A ground-state bootstrap for a spin-½ chain with XIZ, ZIX, XYY, YYX and X terms

Each site n ∈ ℤ has a spin ½, with Pauli matrices Xₙ, Yₙ, Zₙ, and

H = Σₙ [XₙZₙ₊₂ + ZₙXₙ₊₂ + 0.25 (XₙYₙ₊₁Yₙ₊₂ + YₙYₙ₊₁Xₙ₊₂) + 0.5 Xₙ].

Without a trial state, bound ⟨XₙXₙ₊₁⟩ and the energy per site, e, in every translation-invariant ground state.

Bounds are rounded outwards (lower ones down, upper ones up). Widths and percentages come from the printed bounds.

A ground state is stationary and no local operator A can lower its energy, so ⟨[H, A]⟩ = 0 and ⟨A†[H, A]⟩ ≥ 0. Here

[H, Xₙ] = 2i(Xₙ₋₂Yₙ + YₙXₙ₊₂ − 0.25Xₙ₋₂Yₙ₋₁Zₙ − 0.25Xₙ₋₁ZₙYₙ₊₁ − 0.25Yₙ₋₁ZₙXₙ₊₁ − 0.25ZₙYₙ₊₁Xₙ₊₂),
[H, Yₙ] = 2i(0.5Zₙ − Xₙ₋₂Xₙ + Zₙ₋₂Zₙ − XₙXₙ₊₂ + ZₙZₙ₊₂ + 0.25Yₙ₋₂Yₙ₋₁Zₙ + 0.25ZₙYₙ₊₁Yₙ₊₂),
[H, Zₙ] = 2i(−0.5Yₙ − Zₙ₋₂Yₙ − YₙZₙ₊₂ + 0.25Xₙ₋₂Yₙ₋₁Xₙ − 0.25Yₙ₋₂Yₙ₋₁Yₙ + 0.25Xₙ₋₁XₙYₙ₊₁ + 0.25Yₙ₋₁XₙXₙ₊₁ + 0.25XₙYₙ₊₁Xₙ₊₂ − 0.25YₙYₙ₊₁Yₙ₊₂).

A semidefinite program over locally translation-invariant density matrices on four spins gives only ⟨XₙXₙ₊₁⟩ ≥ −1. Each line adds one equation, or the real part of one inequality, rescaled and with its strings translated to the origin. It was picked for its gain and brevity, from up to 12 violated ones tried at that step. Its value at the previous optimum and the program's new bound follow.
- A = Y₁: ⟨2Z₁ − 8X₁X₃ + 8Z₁Z₃ + Y₁Y₂Z₃ + Z₁Y₂Y₃⟩ = 0 (was −8.00), and now ⟨XₙXₙ₊₁⟩ ≥ −0.736.
- A = Y₁ + Y₂ − 2iX₁X₂: ⟨2X₁ − 16X₁X₂ + 24X₁Z₃ + 24Z₁X₃ − 16X₁X₄ + 5X₁Y₂Y₃ + 5Y₁Y₂X₃ + 4Y₁Z₂Y₃⟩ ≤ 0 (was 23.08), and now ⟨XₙXₙ₊₁⟩ ≥ −0.652.
- A = X₁ − Z₁: ⟨2X₁ + 2Z₁ + 8X₁X₃ + 8X₁Z₃ + 8Z₁X₃ + 8Z₁Z₃ + 5X₁Y₂Y₃ + 5Y₁Y₂X₃ + Y₁Y₂Z₃ + Z₁Y₂Y₃⟩ ≤ 0 (was 2.22), and now ⟨XₙXₙ₊₁⟩ ≥ −0.644.
- A = Z₁Y₂: ⟨X₁X₂ − 2Y₁Y₂ + 2Z₁Z₂ + X₁X₃ − Y₁Y₃ − 4X₁Z₂X₃ − 4Y₁Y₂Z₃ + 4Z₁Z₂Z₃ − 4Z₁X₂X₄ + 4Z₁Z₂Z₄ − 4Z₁Y₃Y₄ + X₁Y₂X₃Y₄ − Y₁Y₂Y₃Y₄ + Z₁Z₂Y₃Y₄⟩ = 0 (was −2.09), and now ⟨XₙXₙ₊₁⟩ ≥ −0.641.

Starting afresh from ⟨XₙXₙ₊₁⟩ ≤ 1:
- A = Y₁: ⟨2Z₁ − 8X₁X₃ + 8Z₁Z₃ + Y₁Y₂Z₃ + Z₁Y₂Y₃⟩ = 0 (was −8.00), and now ⟨XₙXₙ₊₁⟩ ≤ 0.713.
- A = Y₁ + Y₂ + 2iX₁X₂: ⟨2X₁ + 16X₁X₂ + 24X₁Z₃ + 24Z₁X₃ + 16X₁X₄ + 5X₁Y₂Y₃ + 5Y₁Y₂X₃ − 4Y₁Z₂Y₃⟩ ≤ 0 (was 22.95), and now ⟨XₙXₙ₊₁⟩ ≤ 0.660.
- A = X₁ − Z₁: ⟨2X₁ + 2Z₁ + 8X₁X₃ + 8X₁Z₃ + 8Z₁X₃ + 8Z₁Z₃ + 5X₁Y₂Y₃ + 5Y₁Y₂X₃ + Y₁Y₂Z₃ + Z₁Y₂Y₃⟩ ≤ 0 (was 2.15), and now ⟨XₙXₙ₊₁⟩ ≤ 0.651.
- A = X₁Y₂: ⟨X₁Z₂ − Z₁X₃ − 4X₁X₂X₃ + 4Y₁Y₂X₃ + 4Z₁X₂Z₃ − 4X₁X₂X₄ + 4X₁Z₂Z₄ + 4X₁Y₃Y₄ − X₁Y₂Z₃Y₄ + X₁Z₂Y₃Y₄⟩ = 0 (was 3.36), and now ⟨XₙXₙ₊₁⟩ ≤ 0.647.

Starting afresh from e ≤ 2.082:
- A = X₁Y₂ − 3iY₁Y₂: ⟨86X₁ + 12Z₁X₂ + 156X₁Z₃ + 156Z₁X₃ + 21X₁Y₂Y₃ + 24X₁Z₂Z₃ + 19Y₁Y₂X₃ + 24Z₁Z₂X₃ + 24Z₁X₂Z₄ + 24Z₁Z₂X₄ + 6Z₁X₂Y₃Y₄⟩ ≤ 0 (was 346.41), and now e ≤ 0.602.
- A = Y₂ − 3Z₁Y₂: ⟨38X₁ − 12Z₁X₂ + 116X₁Z₃ + 116Z₁X₃ + 37X₁Y₂Y₃ − 24X₁Z₂Z₃ + 19Y₁Y₂X₃ − 24Z₁Z₂X₃ − 24Z₁X₂Z₄ − 24Z₁Z₂X₄ − 6Z₁X₂Y₃Y₄⟩ ≤ 0 (was 136.60), and now e ≤ 0.108.
- A = Z₁: ⟨2X₁ + 4X₁Z₃ + 4Z₁X₃ + 3X₁Y₂Y₃ + 3Y₁Y₂X₃⟩ ≤ 0 (was 2.99), and now e ≤ 0.047.

The state may be averaged over complex conjugation and over the Pauli strings that commute with H, which settles many equations. With the remaining ones that fit the window (for single strings A within it), and the inequalities of all A on k adjacent spins, the bounds are as follows. Widths are those of e, relative to the estimate |e| ≈ 1.57063 from the trial state below.

spins | k | equations | ⟨XₙXₙ₊₁⟩ | e | width / |e| | time
3 | 1 | 1 | −0.689 to 0.705 | −2.116 to 0.001 | 135% | 0.04 s
4 | 2 | 5 | −0.599 to 0.601 | −2.082 to 0.001 | 133% | 0.1 s
5 | 3 | 22 | −0.443 to 0.493 | −1.6200 to −0.640 | 62% | 2 s
6 | 3 | 92 | −0.414 to 0.483 | −1.608 to −0.657 | 61% | 19 s

A matrix-product state of bond dimension 32 has ⟨XₙXₙ₊₁⟩ = 0.3809 and proves e ≤ −1.57063. On five spins:

conditions | ⟨XₙXₙ₊₁⟩
equations only | −0.668 to 0.628
equations, k = 1 | −0.552 to 0.597
equations, k = 2 | −0.527 to 0.543
equations, k = 3 | −0.443 to 0.493
e ≤ −1.57063 only | 0.023 to 0.521
equations, k = 3, e ≤ −1.57063 | 0.114 to 0.420

The interval from commutators, of width 0.936, is 1.9 times wider than the one from the trial energy, of width 0.498. On five spins positivity alone gives e ≥ −1.6203, and commutators raise that to −1.6200, closing about 0.6% of its gap to −1.57063. Without a trial state, the best bounds are −0.414 ≤ ⟨XₙXₙ₊₁⟩ ≤ 0.483 and −1.608 ≤ e ≤ −0.657. They come from the first table's row for six spins. The programs' certificates are not printed.